Quantum free energy of a crystal with the face-centred cubic structure at T = 1/4

An infinite crystal has lattice vectors (0, 1, 1), (1, 0, 1) and (1, 1, 0), with A of mass 1 at (0, 0, 0). Each pair along a unit vector n has energy ½κ(n·(u − u′))² in its displacements, with κ = 4 at distance √2 and κ = 1 at distance 2. With ħ and Boltzmann's constant 1, bound W, the excess of the quantum over the classical free energy per mode.

Bounds are rounded outwards (lower ones down, upper ones up), and the gaps between them come from the printed numbers.

W is the mean of g = T ln(sinh y/y), y = 2√x, over the eigenvalues x = ω² of D, the matrix of force constants. As a sum of T ln(1 + x/ν²) over Matsubara frequencies ν, g(x) has derivatives of alternating sign. Since (a − b)² ≤ 2a² + 2b² for each spring, x is at most twice the highest ω² of one atom with the rest clamped, so x ≤ 36.

Each site has twelve springs of 4 and six springs of 1, so its own block of D has eigenvalues 18, 18, 18 and it adds to tr D² 3×18² + 12×16 + 6×1 = 1170.

For k = 0, 1, …, the moments mₖ = ⟨xᵏ⟩ begin 1, 18, 390, 9524, 251654, 6999868, 201407004, 5930908456. The means of (36 − x)xᵏ begin 18, 258, 4516, 91210, 2059676, 50588244.

A Gauss, Radau or Lobatto rule replaces the spectrum by a few weighted nodes with the same moments up to order K, fixing none, one or both ends of x's range as nodes. The others are the roots of a polynomial that is orthogonal under the weight which vanishes at those ends. The rule integrates a Hermite interpolant of g, whose remainder has one sign, so rules with a node at 0 give lower bounds and the others upper bounds.
K = 1: Lobatto gives (1/2) g(0) + (1/2) g(36), so W ≥ 1.102.
   Gauss gives g(18), so W ≤ 1.414.
K = 2: Radau gives (11/65) g(0) + (54/65) g(65/3), so W ≥ 1.326.
   Radau gives (54/65) g(43/3) + (11/65) g(36) ≈ 1.0082 + 0.3732, so W ≤ 1.382.
K = 3: Lobatto gives (409/4516) g(0) + 0.7969 g(2258/129) + (537/4772) g(36) ≈ 0 + 1.1057 + 0.2482, so W ≥ 1.353.
   Gauss, from the roots of 33x² − 1252x + 9666, gives 0.55926 g(10.788) + 0.440740 g(27.1514) ≈ 0.558352 + 0.813649, so W ≤ 1.373.
K = 4: Radau, from the roots of 4833x² − 203853x + 1859621, gives 0.040404 g(0) + 0.6242333 g(13.34376) + 0.33536 g(28.836) ≈ 0 + 0.72161 + 0.64328, so W ≥ 1.3648.
   Radau, from the roots of 3681x² − 119163x + 784481, gives 0.42474 g(9.1950) + 0.51587 g(23.177) + 0.05939 g(36) ≈ 0.3790 + 0.8603 + 0.1310, so W ≤ 1.3703.
K = 5: Lobatto, from the roots of 784481x² − 29873012x + 245558179, gives 0.02891 g(0) + 0.54561 g(12.004) + 0.38965 g(26.076) + 0.03583 g(36) ≈ 0 + 0.5866 + 0.7010 + 0.0790, so W ≥ 1.3666.
   Gauss, from the roots of 75137x³ − 3991910x² + 60122761x − 240969586, gives 0.205767 g(6.3998) + 0.537125 g(16.6733) + 0.257108 g(30.055) ≈ 0.14121 + 0.72155 + 0.50629, so W ≤ 1.3691.

Gaps are relative to the last row's midpoint, W ≈ 1.37, and some odd K are skipped.
K | W ≥ | W ≤ | gap/W
6 | 1.3677 | 1.3688 | 0.080%
7 | 1.36808 | 1.36858 | 0.036%
8 | 1.36826 | 1.36851 | 0.018%
10 | 1.368382 | 1.368443 | 0.0045%
12 | 1.368409 | 1.368427 | 0.0013%
These rules and 12 exact moments took 0.2 s. The Wigner–Kirkwood series begins 3 − 26/3 + 152384/2835 − 2013232/4725 ≈ −378.0, with growing terms. Over a range of T, K = 8 gives:
T | W ≥ | W ≤
1 | 0.650237 | 0.650238
1/2 | 1.022180 | 1.022190
1/4 | 1.36826 | 1.36851
1/8 | 1.62685 | 1.62778
1/16 | 1.7990 | 1.8008

The derivatives of √x alternate too, so the K = 12 rules put the zero-point energy per mode at 2.05913 ≤ ⟨ω⟩/2 ≤ 2.05998.